Consistent marginals for the spin-1 Heisenberg double comb

Each cell n ∈ ℤ has spins aₙ, bₙ and cₙ of length 1 (ħ = 1), and

H = Σₙ [bₙ·bₙ₊₁ + aₙ·bₙ + bₙ·cₙ].

Bound the ground-state energy per cell, e, by requiring a cluster's density matrix to look translation invariant.

Gaps and percentages come from the printed, rounded numbers.

On the consecutive sites a₁, b₁, c₁, a₂, b₂ (written a₁…b₂), sharing each term equally among its copies gives

K = b₁·b₂ + (1/2) (a₁·b₁ + a₂·b₂) + b₁·c₁,

whose translates add up to H. The lowest sectors of K begin at −3.503 for total spin 0 (6 multiplets), −4.1324 for 1 (15) and −3.792 for 2 (15). So e ≥ −4.133 (bounds are verified and rounded outwards). Averaged over translations, the true state has the same reduced density matrix (marginal) on a₁b₁ and a₂b₂, and minimizing ⟨K⟩ under that condition raises the bound to −4. To see what matters, each row below requires one more operator to have the same mean on all its copies in the cluster. Each was picked for its gain and simplicity, from up to 13 tried at that step.

operator | copies' means in the previous optimal density matrix | e ≥ | part of the full gain so far
aₙ·bₙ | −1.07, −1.60 | −4 | 100%

The multipliers of these conditions add terms that cancel between translates. Rounded, they give the certificate

K′ = b₁·b₂ + a₁·b₁ + b₁·c₁.

The cluster also holds a₂, which this operator leaves free but the sectors count. The lowest sectors of K′ begin at −4 for total spin 1, −4 for 2 and −4 for 3. So e ≥ −4.

Matrix-product states of bond dimension χ give e ≤ −3.618 (χ = 2), −3.681 (χ = 4), −3.705 (χ = 8), −3.712 (χ = 16) and −3.713 (χ = 32). The best product state found has −3.000, so the correlation energy is about 0.713. The table's three lower bounds impose no condition, equal means for the terms of H, and equal marginals. The gap from the third to −3.713 is given relative to the correlation energy.

best cluster tried of each length | states | no condition | terms of H | marginals | gap | time
b₁…b₂ | 81 | −4.646 | −4.646 | −4.646 | 131% | 0.4 s
a₁…b₂ | 243 | −4.133 | −4 | −4 | 40% | 0.2 s
a₁…c₂ | 729 | −4 | −4 | −4 | 40% | 0.2 s
b₁…b₃ | 2187 | −4.089 | −3.829 | −3.826 | 16% | 0.5 s
a₁…b₃ | 6561 | −3.956 | −3.823 | −3.813 | 14% | 7 s

Hence −3.813 ≤ e ≤ −3.713. The lower bound comes from the marginals on a₁…b₃, by a separate certificate that is not printed. On a₁…b₃, operators outside H close 9% of the gap left at −3.823.

uncertified mean | optimum on 5 spins | on 8 | trial state
bₙ·bₙ₊₁ | −1.333 | −1.086 | −0.977
aₙ·bₙ | −1.333 | −1.379 | −1.368
bₙ·cₙ | −1.333 | −1.347 | −1.368

The optimum has entropy 1.59 bits on a₁…b₂ but 2.18 on a₁b₁, a drop that no translation-invariant state can have. On a₁…b₃ the drop is 2.0 bits.